Local-energy lower bounds in the M = 0⁺ sector of charges −1, −1, +2 with masses 2, 1, ∞ in a plane

Particles 1, 2 and 3 have charges −1, −1, +2 and masses 2, 1, ∞, and move in a continuous plane, with 1/r potentials. With ħ = 1,
H = p₁²/4 + p₂²/2 − 2/r₁ − 2/r₂ + 1/r₁₂,
where r₁ and r₂ are measured from particle 3.
The M = 0⁺ sector has angular momentum 0 and even parity under reflection. Its continuum starts at E∞ = −16, the 1s energy of the pair (1, 3). Bound the bottom E₁ of its spectrum from below without knowing any higher level, with gaps relative to the binding energy B = E∞ − E₁.

Bounds and the final range are rounded outwards (lower ends down, upper ends up). Gaps come from the printed numbers.

Barta's inequality. Take φ = exp(−S), which needn't be normalizable. Writing ψ = φf gives ⟨H⟩ = ∫ |φ|² Σᵢ|∇ᵢf|²/(2mᵢ) + ⟨Hφ/φ⟩, so E₁ is at least the infimum of the local energy Hφ/φ = V + Σᵢ(ΔᵢS − |∇ᵢS|²)/(2mᵢ). The poles of the potential V cancel if S's slope in each distance is exactly that pair's reduced mass times its attraction, divided by ½ (in a plane), here 2 × 2/0.5, 1 × 2/0.5 and −(2/3) × 1/0.5. That gives S₀ = 8r₁ + 4r₂ − (4/3)r₁₂ and, with θᵢ the angle at particle i,
Hφ/φ = −76/3 + (16/3) cos θ₁ + (16/3) cos θ₂.
This is least on a straight line, since a stationary triangle would need all three cosines' coefficients to share a strict sign. With particle 1, 2 or 3 in the middle it is −76/3, −76/3 or −44/3, so E₁ ≥ −76/3. Dropping the repulsion gives −24, which is better. From above, 140 Hylleraas terms give E₁ ≤ −18.7807, which sets the scale B ≈ 2.781.

Cubic corrections. Take S = S₀ + P/(ℓ² + r₁² + r₂²) with ℓ = 0.4, where the cubic P leaves those slopes unchanged wherever two particles meet. Hφ/φ is concave in P, so the best P solves a convex problem. Its terms were dropped one at a time, always the one least missed on a sample of triangles. The table admits them in the reverse order, and gives the best bound so far:
term added | E₁ ≥ | gap/B
r₁₂² | −76/3 | 2.4
r₁³ | −76/3 | 2.4
r₂³ | −23.76 | 1.8
r₂(r₁² − r₁₂²) | −21.79 | 1.1
r₁(r₂² − r₁₂²) | −21.47 | 0.97
[r₁r₂(r₁ + r₂ − r₁₂) + r₁₂(r₁² + r₂²)/2] | −21.46 | 0.96
r₁₂³ | −20.91 | 0.77
r₁² | −20.88 | 0.75
r₂² | −20.86 | 0.75
r₁₂(r₁² − r₂²) | −20.85 | 0.74
With all the terms, ℓ = 0.04 gives −22.38, ℓ = 0.09 gives −21.75, ℓ = 0.2 gives −21.14 and ℓ = 1 gives −21.33.

Certificates. Clearing denominators turns Hφ/φ − E into a polynomial of degree 11, and its Bernstein coefficients are checked to be nonnegative on boxes of size and shape that cover all triangles, however large. With P's coefficients rounded, which can cost a little,
P = 0.42r₁₂² − 2.6r₁³ − 1.6r₂³ proves E₁ ≥ −23.77;
P = 0.29r₁₂² − 1.3r₁³ − 0.91r₂³ − 0.49r₂(r₁² − r₁₂²) proves E₁ ≥ −21.86;
P = 0.272r₁₂² − 1.79r₁³ − 1.42r₂³ − 0.678r₁₂³ − 0.819r₁(r₂² − r₁₂²) − 1.14r₂(r₁² − r₁₂²) + 1.33[r₁r₂(r₁ + r₂ − r₁₂) + r₁₂(r₁² + r₂²)/2] proves E₁ ≥ −20.93. On a few triangles, the local energy of S₀ compares as follows with that for the last P, whose three parts use the unrounded slopes:
r₁, r₂, r₁₂ | Hφ/φ for S₀ | S's three slopes | V | terms linear in S | quadratic term | Hφ/φ
0.1, 0.2, 0.1 | −25.3 | 7.88, 3.46, −0.844 | −20.0 | 22.4 | −22.4 | −20.0
0.1, 0.5, 0.4 | −25.3 | 8.05, 2.64, −0.0950 | −21.5 | 22.5 | −19.8 | −18.8
0.1, 0.5, 0.6 | −14.7 | 8.07, 2.85, −0.184 | −22.3 | 21.7 | −19.1 | −19.7
0.2, 0.1, 0.1 | −25.3 | 7.22, 3.96, −0.875 | −20.00 | 22.48 | −21.74 | −19.26
0.2, 0.3, 0.4 | −17.0 | 7.56, 3.42, −0.287 | −14.2 | 12.1 | −18.6 | −20.7
0.3, 0.4, 0.5 | −17.9 | 7.28, 3.28, −0.182 | −9.67 | 7.43 | −17.75 | −19.99
0.5, 0.2, 0.4 | −22.1 | 6.23, 4.18, −0.307 | −11.50 | 12.35 | −18.04 | −17.19
0.6, 0.8, 1 | −17.9 | 7.11, 3.15, −0.175 | −4.8 | 3.1 | −16.8 | −18.5

What holds the cubic bound down at ℓ = 0.4. The dual optimum (uncertified) is a distribution over the triangles where Hφ/φ is least. Each row merges nearby triangles and shows the heaviest:
weight | r₁, r₂, r₁₂
45% | 0.199, 0.320, 0.468
26% | 0.019, 0.208, 0.189 (flat)
11% | 0.163, ≈ 0, 0.163 (flat)
8% | infinitely large, as 1.00 : 0.60 : 0.40 (flat)
4% | infinitely large, as 1.00 : 0.91 : 0.09 (flat)
3% | infinitely large, as 1.00 : 0.47 : 0.53 (flat)
3% | all others

Higher degrees. Take S = S₀ + P/(ℓ² + r₁² + r₂²)ⁿ, with P of degree 2n + 1 and ℓ from a coarse scan:
n | coefficients | ℓ | E₁ ≥ | gap/B | seconds
1 | 10 | 0.4 | −20.85 | 0.74 | 0.9
2 | 40 | 0.3 | −19.171 | 0.14 | 5
3 | 98 | 0.2 | −18.8749 | 0.034 | 30
So −18.8749 ≤ E₁ ≤ −18.7807. The binding energy lies between 2.7807 and 2.8749.